From density inequalities to an energy bound: Ce⁸⁺

Ce⁸⁺ (tin-like cerium) has 50 electrons and a fixed nucleus, with H = Σᵢ(−½∇ᵢ² − 58/rᵢ) + W (continuum, nonrelativistic, atomic units), where W sums 1/rᵢⱼ over 1225 pairs. A state with density ρ has kinetic energy T ≥ K∫ρ^(5/3) with K = 2.235 (Lieb–Thirring, with Frank, Hundertmark, Jex and Nam's constant), and ⟨W⟩ ≥ D(ρ) − C∫ρ^(4/3) with C = 1.68 (Lieb–Oxford), where D is the Hartree energy. Use them to bound Ce⁸⁺'s lowest energy E.

Bounds are rounded outwards (lower ones down, upper ones up). Gaps and percentages come from the printed numbers.

The Hartree–Fock determinant [Kr] 4d¹⁰ 5s² 5p² ³P gives E ≤ −8551. It has T = 8552 against K∫ρ^(5/3) = 6316, and a repulsion 196 below its Hartree energy against the allowance C∫ρ^(4/3) = 426 (ρ spherically averaged). So Lieb–Thirring gives away 2236, or 26% of T, and Lieb–Oxford 230.

Without W, Lieb–Thirring gives E ≥ −1.471 × 58² × 50^(1/3) ≥ −18231, where the exact shells give −58²(2/2 + 8/8 + 18/18 + 22/32) ≥ −12405. To keep W, use D(ρ) ≥ ∫Vρ − D(σ), which drops D(ρ − σ) ≥ 0. Here σ is a sum of Gaussians of charges q and radii a, with the potential V = Σq erf(r/a)/r. Then E ≥ 50μ − D(σ) + ∫min[Kρ^(5/3) − Cρ^(4/3) − (58/r − V + μ)ρ], minimized over ρ at each point. With (q, a) = (1, 0.0097), (5.9, 0.046), (17.6, 0.15), (25.2, 0.44) and μ = −7.4, E ≥ −13414. That is still 1009 below the bare shells.

Instead, apply Lieb–Thirring only to a share ε of T, just to tame the concave term, and keep the rest exact. As f(ρ) = εKρ^(5/3) − Cρ^(4/3) ≥ −C²ρ/(4εK), that costs about εT + 50C²/(4εK) = 8552ε + 15.8/ε, which suggests ε ≈ 0.043. The full bound is best at ε = 0.042, which leaves 50 electrons in h = −0.479∇² − 58/r + V − C²/(0.168K), a shift of about 7.52. Then (q, a) = (1.3, 0.015), (5.4, 0.061), (16.8, 0.18), (21.7, 0.56), (4.8, 1.3) gives D(σ) ≤ 3176.02 (the unrounded sum of self-energies near 44.9, 191, 626, 335, 7.07 and cross terms near 126, 136, 56.8, 5.42, 539, 235, 22.5, 699, 69.3, 83.0) and, per electron, the lower bounds 1s² −1460.36, 2s² −233.81, 2p⁶ −221.09, 3s² −58.34, 3p⁶ −52.94, 3d¹⁰ −42.93, 4s² −20.24, 4p⁶ −18.27, 4d¹⁰ −14.86, 5s² −11.98, 5p² −11.37, so E ≥ −5923.90 − 3176.02 ≥ −9100.

A better line under f is a tangent to its convex envelope g, taken at the local value of σ: f(ρ) ≥ g(σ) + g′(σ)(ρ − σ). For ε = 0.06, g = f above ρ = (C/(2εK))³ = 246, where the determinant has about 12 electrons. Now h = −0.47∇² − 58/r + V + g′(σ), with (q, a) = (0.18, 0.0079), (1.2, 0.018), (5.5, 0.064), (16.7, 0.18), (21.3, 0.55), (5.1, 1.2). The tables give its terms at a few radii (adding V's parts as rounded), and then its filled levels beside the unscreened ones.

r | σ | V | g′(σ)
0.02 | 14800 | 9 + 53 + 94 + 104 + 44 + 5 = 309 | 79.7
0.05 | 2560 | 4 + 24 + 80 + 102 + 44 + 5 = 259 | 11.2
0.1 | 728 | 2 + 12 + 54 + 95 + 43 + 5 = 211 | −2.06
0.2 | 171 | 0.9 + 6.0 + 27.5 + 73.8 + 41.8 + 4.8 = 154.8 | −5.26
0.5 | 10.7 | 0.4 + 2.4 + 11.0 + 33.4 + 34.1 + 4.5 = 85.8 | −5.26
1 | 1.11 | 0.2 + 1.2 + 5.5 + 16.7 + 21.1 + 3.9 = 48.6 | −5.26
2 | 0.033 | 0.09 + 0.60 + 2.75 + 8.35 + 10.65 + 2.50 = 24.94 | −5.26

subshell | electrons | −58²/(1.88n²) | determinant's orbital energy | level ≥
1s | 2 | −1789 | −1427 | −1395.16
2s | 2 | −447 | −229 | −226.15
2p | 6 | −447 | −217 | −215.40
3s | 2 | −199 | −54.3 | −55.36
3p | 6 | −199 | −48.7 | −50.52
3d | 10 | −199 | −38.6 | −41.29
4s | 2 | −112 | −14.9 | −17.82
4p | 6 | −112 | −12.7 | −15.98
4d | 10 | −112 | −8.82 | −12.69
5s | 2 | −71.6 | −5.07 | −9.69
5p | 2 | −71.6 | −4.48 | −9.11

With D(σ) ≤ 3203.65 (the unrounded sum of self-energies near 1.64, 31.9, 189, 618, 329, 8.65 and cross terms near 12.4, 17.3, 18.8, 7.87, 0.863, 112, 125, 52.4, 5.75, 543, 239, 26.3, 694, 79.2, 92.9) and ∫[σg′(σ) − g(σ)] ≤ 138.88, E ≥ −5657.78 − 3203.65 − 138.88 ≥ −9001. Other shares, with σ refitted, give:

ε | constant shift: E ≥ | tangent: E ≥ | gain
0.01 | −10021 | −10021 | none
0.03 | −9143 | −9111 | 32
0.1 | −9444 | −9049 | 395
0.2 | −10526 | −9282 | 1244

Evaluating each step in the determinant splits the gap (uncertified):

step | constant, ε = 0.042 | tangent, ε = 0.06
Lieb–Oxford | 230 | 230
Lieb–Thirring on εT | 94 | 134
replacing f by a line | 215 | 78
D(ρ − σ) | 1 | 1
the rest (orbital relaxation, mesh and rounding) | 9 | 7

The pointwise, constant and tangent bounds miss the determinant by 57%, 6.4% and 5.3% of its energy. In the last, Lieb–Oxford causes 51% of the gap. The bound −9001 closes 88% of the bare shells' gap. Onsager's smearing, which needs no share of T, gives the best bound, E ≥ −8739. The pointwise, constant and tangent bounds took 0.5, 1 and 6 seconds, but the constant one started from the σ of Onsager's bound, which took 6.